Quantum free energy of a tilted Mexican hat at T = 1/2

With ħ and Boltzmann's constant 1, H = (p_x² + p_y²)/2 + V on the whole plane, and V = −(1/2)x² + (1/2)x − (1/2)y² + (x² + y²)². Bound F = −T ln Z, where Z = tr e^(−H/T).

Bounds are rounded outwards (lower ones down, upper ones up), and the gaps between them come from the printed numbers, unless stated otherwise.

Expanded, V = x⁴ + 2x²y² + y⁴ − (1/2)x² − (1/2)y² + (1/2)x.

Take a Gaussian state centred at (−1/7, 0) with covariances [2/7, 0; 0, 2/7] in position and [17/18, 0; 0, 17/18] in momentum. By Wick, ⟨x⁴⟩ ≈ 0.2803, ⟨x²y²⟩ ≈ 0.0874636, ⟨y⁴⟩ ≈ 0.244898, ⟨x²⟩ ≈ 0.306122 and ⟨y²⟩ ≈ 0.285714, so ⟨H⟩ ≈ 0.944444 + 0.280300 + 0.174927 + 0.244898 − 0.153061 − 0.142857 − 0.071429 ≈ 1.277222. The covariances' product has eigenvalues (n + ½)² = 17/63, 17/63, and those Bose occupations give the entropy S = Σ[(n + 1)ln(n + 1) − n ln n] ≈ 0.192637. Any state has ⟨H⟩ − TS ≥ F (Gibbs–Bogoliubov), so F ≤ 1.1810.

Oscillator states |n,m⟩ of frequencies 11/6 and 11/6 about (−1/6, 0) have ⟨H⟩ ≈ 0.446281n² + 0.595041nm + 0.446281m² + 1.47865n + 1.41804m + 1.20314, whose lowest values are 1.203, 3.067, 3.128, 5.587, 5.824, 5.946. By Peierls's inequality their Boltzmann factors sum to at most Z, so all those with n, m ≤ 17 together give F ≤ 1.1809.

From below, V = (11/10)x² + (11/10)y² + (1/2)x − 16/25 + P with P = (x² + y² − 4/5)² ≥ 0. Dropping P lowers every level, and leaves a harmonic well with floor −1533/2200 at (−5/22, 0) and ω² = 11/5, 11/5. The floor plus Σ T ln(2 sinh(ω/2T)), about −0.69682 + 0.71519 + 0.71519, gives F ≥ 0.7335.

Golden–Thompson, tr e^(A+B) ≤ tr e^A e^B, puts F above its classical value: Z ≤ (T/2π) ∫e^(−V/T). The first factor is 0.07958, and interval arithmetic puts the integral at most 3.493, so F ≥ 0.6401.

Jensen's inequality for paths about their centroid (Feynman–Hibbs) smears V with variance 1/(12T) = 1/6 into x⁴ + 2x²y² + y⁴ + (5/6)x² + (5/6)y² + (1/2)x + 1/18. The same formula then bounds Z from below, with an integral of at least 1.0815, so F ≤ 1.2264.

Another split, picked for its gap in a larger basis, is V = (9/2)x² + (9/2)y² + (1/2)x − 25/4 + P with P = (x² + y² − 5/2)². Now keep P, and let Π project on the harmonic well's states of few quanta. The levels of ΠHΠ bound F from above. Replacing P by the smaller PΠ(ΠPΠ)⁻¹ΠP (Bazley–Fox) bounds it from below, and changes only finitely many harmonic levels, so the rest sum exactly. Gaps are relative to the estimated mean energy above V's minimum, Δ ≈ 1.63.
quanta | states | F ≥ | F ≤ | gap/Δ | time
1 | 3 | 0.790 | 1.489 | 43% | <0.01 s
2 | 6 | 1.120 | 1.159 | 2.4% | <0.01 s
4 | 15 | 1.1341 | 1.1366 | 0.15% | <0.01 s
6 | 28 | 1.13452 | 1.13483 | 0.019% | 0.01 s
8 | 45 | 1.134560 | 1.134591 | 0.0019% | 0.02 s
12 | 91 | 1.1345648 | 1.1345654 | 3.7×10⁻⁵% | 0.04 s
With 15 states the first levels lie in [1.163, 1.167], [2.904, 2.910], [2.926, 2.931], [4.98, 5.01], [4.98, 5.01], [5.41, 5.44]. With the first split, 45 states would leave an unrounded gap of 0.095% of Δ.

These are the bounds on F over a range of temperatures, with each simple method's parameters chosen anew.
T | harmonic: F ≥ | classical: F ≥ | 91 states | Gaussian: F ≤ | Peierls: F ≤ | Hibbs: F ≤
1 | 0.304 | 0.466 | [0.819, 0.820] | 0.904 | 0.892 | 0.845
1/2 | 0.733 | 0.640 | [1.134, 1.135] | 1.181 | 1.181 | 1.227
1/4 | 0.787 | 0.462 | [1.163, 1.164] | 1.205 | 1.203 | 1.613
1/8 | 0.789 | 0.226 | [1.164, 1.165] | 1.205 | 1.202 | 3.681